Three-index conditions on a few orbitals: singlet TcN, (10e, 9o)

The bond length is set to 1.59 Å. H is the Coulomb Hamiltonian of 10 electrons in the 9 natural orbitals of a ¹A₁ CASSCF/def2-SVP (core potential on Tc) solution, with 6 inner orbitals (4 a₁, 1 b₁, 1 b₂) kept full. This finite model is defined by its integrals in double precision, and its lower bounds say nothing about the continuum.

Orbitals (C2v labels; main atomic weights):
1 (a₂): Tc 4dδ
2 (a₁): σ; N 2p 52%, Tc 4d 44%
3 (b₁), 4 (b₂): π; N 2p 57%, Tc 4d 42%
5 (a₁): Tc 5sσ
6 (a₁): Tc 4dδ
7 (b₁), 8 (b₂): π*; Tc 4d 55%, N 2p 43%
9 (a₁): σ*; Tc 4d 44%, N 2p 41%

The determinant Φ with occupations |222202000⟩ lies at −134.2269 hartree. E is H's lowest singlet eigenvalue, in millihartree (mEh) from there, and −E will be called the correlation energy. On which orbitals must T1 and T2′ be imposed to mend the DQG lower bound?

Energy bounds are rounded outwards (lower ones down, upper ones up). The gaps and percentages that follow come from the printed numbers.

⟨H⟩ is linear in the one- and two-electron density matrices (the moments), so its minimum under conditions that every state obeys is a lower bound, here certified in interval arithmetic. The minimizing moments are called the optimum. With annihilators a, occupations n = a†a and their total N, ⟨B†B⟩ ≥ 0 for any linear combination B of monomials aa (D), a†a† (Q) or a†a (G). For aaa (T1) or a†aa (T2), the three-electron terms cancel in ⟨B†B + BB†⟩ ≥ 0. T2′ is ⟨B†B + CC†⟩ ≥ 0, where C is of type a†aa and B adds single annihilators to it. The moments are spin-invariant, and obey the sum rules ⟨X(N − 10)⟩ = ⟨XS_z⟩ = 0 for X = 1 or a†a.

Full CI (1,380 ¹A₁ functions) gives a state Ψ with the leading weights |222211000⟩ 0.881, |221111110⟩ 0.019, |222011020⟩ 0.017, |220211200⟩ 0.017, |212111011⟩ 0.017, |211211101⟩ 0.017 and occupations 1.994, 1.932, 1.912, 1.912, 1.001, 1.000, 0.090, 0.090, 0.068. Φ has little weight in it, so the correlation energy here includes a change of configuration. Another singlet lies only about 6.6 mEh higher, so an optimum may resemble a mixture of states more than Ψ. Ψ proves E ≤ −277.40 and is numerically exact, so a lower bound's gap to that is its own slack. DQG gives E ≥ −302.4 in 0.5 s, a gap of 25.0 mEh, or 9.0% of the correlation energy.

Restricted to k orbitals, T1 and T2′ are matrices with one row for each operator, or k(2k² − k + 1) spin-adapted rows. The DQG optimum, with (uncertified) occupations 1.894, 1.916, 1.891, 1.891, 1.009, 1.085, 0.117, 0.117, 0.081, violates them by over 10⁻⁵ on 6 of the 36 pairs, 59 of the 84 triples and 121 of the 126 quadruples of orbitals. An eigenvalue is the least value of a condition's mean square over B with coefficients of norm 1. Each line below adds the conditions on one of the most violated sets to DQG, or on all sets of a size at once, as separate matrices.
orbitals | rows | lowest eigenvalue | E ≥ | DQG gap closed
{3,8} | 14 | −0.0021 | −302.4 | 0%
{4,7} | 14 | −0.0021 | −302.4 | 0%
{2,6,9} | 48 | −0.018 | −302.1 | 1.2%
{4,5,8} | 48 | −0.015 | −302.1 | 1.2%
{3,5,7} | 48 | −0.015 | −302.1 | 1.2%
{4,5,6,8} | 116 | −0.033 | −301.6 | 3.2%
{3,5,6,7} | 116 | −0.033 | −301.6 | 3.2%
{2,5,6,9} | 116 | −0.024 | −301.2 | 4.8%
{1,2,6,9} | 116 | −0.019 | −301.6 | 3.2%
all pairs | 504 | – | −302.4 | 0%
all triples | 4032 | – | −300.5 | 7.6%

Now grow the best of those quadruples, 2 [σ], 5 [Tc 5sσ], 6 [Tc 4dδ] and 9 [σ*], by adding each time the orbital that exposes the lowest eigenvalue. The DQG optimum violates T1 on the set. For B = a₉↑a₅↑a₂↑ (braces are anticommutators), {B†, B} = n₂↑n₅↑n₉↑ + (1−n₂↑)(1−n₅↑)(1−n₉↑) = 1 − n₂↑ − n₅↑ − n₉↑ + n₂↑n₅↑ + n₂↑n₉↑ + n₅↑n₉↑ has the mean 0.002 in Ψ, but −0.011 in that optimum.
The DQG optimum violates T2′ on the set. For B = a†₅↓a₉↑a₂↑, {B†, B} = n₂↑(1−n₅↓)n₉↑ + (1−n₂↑)n₅↓(1−n₉↑) = n₅↓ − n₂↑n₅↓ + n₂↑n₉↑ − n₅↓n₉↑ has the mean 0.002 in Ψ, but −0.010 in that optimum. With 116 rows on {2,5,6,9} (0.6 s), E ≥ −301.2: 4.8% of the DQG gap is closed.

Adding orbital 1, 3, 4, 7 or 8 would expose an eigenvalue of −0.013, −0.0075, −0.0075, −0.018 or −0.018, so 7 [π*] is next. The previous optimum violates T1 on the enlarged set. Take B₁ = a₉↑a₇↓a₇↑ and B₂ = a₉↑a₂↓a₂↑.
rounded mean of | Ψ | optimum
{B₁†, B₁} = n₇↑n₇↓n₉↑ + (1−n₇↑)(1−n₇↓)(1−n₉↑) = 1 − n₇↑ − n₇↓ − n₉↑ + n₇↑n₇↓ + n₇↑n₉↑ + n₇↓n₉↑ | 0.9141 | 0.9021
{B₂†, B₂} = n₂↑n₂↓n₉↑ + (1−n₂↑)(1−n₂↓)(1−n₉↑) | 0.0020 | 0.0003
{B₁†, B₂} = [n₉↑ + (1−n₉↑)]a†₇↑a†₇↓a₂↓a₂↑ = a†₇↑a†₇↓a₂↓a₂↑ | −0.0181 | −0.0293
In the last column the cross term's size exceeds the Cauchy–Schwarz limit √(0.9021×0.0003) = 0.0165. For B = B₁ + 21B₂, ⟨B†B + BB†⟩ = 0.9021 + 441×0.0003 − 42×0.0293 = −0.1962, against 1.0359 in Ψ.
The previous optimum violates T2′ on the enlarged set. For B = a†₅↓a₇↓a₆↑, {B†, B} = (1−n₅↓)n₆↑n₇↓ + n₅↓(1−n₆↑)(1−n₇↓) = n₅↓ − n₅↓n₆↑ − n₅↓n₇↓ + n₆↑n₇↓ has the mean 0.005 in Ψ, but −0.006 in that optimum. With 230 rows on {2,5,6,7,9} (1 s), E ≥ −300.9: 6.0% of the DQG gap is closed.

Adding orbital 1, 3, 4 or 8 would expose an eigenvalue of −0.015, −0.029, −0.0094 or −0.018, so 3 [π] is next. The previous optimum violates T1 on the enlarged set. Take B₁ = a₇↑a₆↓a₃↑ and B₂ = a₇↑a₅↓a₃↑.
rounded mean of | Ψ | optimum
{B₁†, B₁} = n₃↑n₆↓n₇↑ + (1−n₃↑)(1−n₆↓)(1−n₇↑) = 1 − n₃↑ − n₆↓ − n₇↑ + n₃↑n₆↓ + n₃↑n₇↑ + n₆↓n₇↑ | 0.005 | 0.007
{B₂†, B₂} = n₃↑n₅↓n₇↑ + (1−n₃↑)(1−n₅↓)(1−n₇↑) | 0.005 | 0.005
{B₁†, B₂} = [n₃↑n₇↑ − (1−n₃↑)(1−n₇↑)]a†₆↓a₅↓ = −(1 − n₃↑ − n₇↑)a†₆↓a₅↓ | 0.000 | 0.023
In the last column the cross term's size exceeds the Cauchy–Schwarz limit √(0.007×0.005) = 0.006. For B = B₁ − B₂, ⟨B†B + BB†⟩ = 0.007 + 0.005 − 2×0.023 = −0.034, against 0.010 in Ψ.
The previous optimum violates T2′ on the enlarged set. Take B₁ = a†₅↓a₇↑a₃↑ and B₂ = a†₆↓a₇↑a₃↑.
rounded mean of | Ψ | optimum
{B₁†, B₁} = n₃↑(1−n₅↓)n₇↑ + (1−n₃↑)n₅↓(1−n₇↑) = n₅↓ − n₃↑n₅↓ + n₃↑n₇↑ − n₅↓n₇↑ | 0.003 | 0.003
{B₂†, B₂} = n₃↑(1−n₆↓)n₇↑ + (1−n₃↑)n₆↓(1−n₇↑) | 0.003 | 0.002
{B₁†, B₂} = −[n₃↑n₇↑ − (1−n₃↑)(1−n₇↑)]a†₆↓a₅↓ = (1 − n₃↑ − n₇↑)a†₆↓a₅↓ | 0.000 | −0.023
In the last column the cross term's size exceeds the Cauchy–Schwarz limit √(0.003×0.002) = 0.002. For B = B₁ + B₂, ⟨B†B + BB†⟩ = 0.003 + 0.002 − 2×0.023 = −0.041, against 0.006 in Ψ. With 402 rows on {2,3,5,6,7,9} (1.3 s), E ≥ −298.7: 15% of the DQG gap is closed.

Adding orbital 1, 4 or 8 would expose an eigenvalue of −0.015, −0.0064 or −0.014, so 1 [Tc 4dδ] is next. With 644 rows on {1,2,3,5,6,7,9} (1.9 s), E ≥ −296.49: 24% of the DQG gap is closed.

Adding orbital 4 or 8 would expose an eigenvalue of −0.023 or −0.028, so 8 [π*] is next. With 968 rows on {1,2,3,5,6,7,8,9} (3.2 s), E ≥ −292.65: 39% of the DQG gap is closed.

Orbital 4 [π] comes last. With 1,386 rows on {1,2,3,4,5,6,7,8,9} (6.2 s), E ≥ −280.19: 89% of the DQG gap is closed, and 2.79 mEh (1.0% of the correlation energy) is left.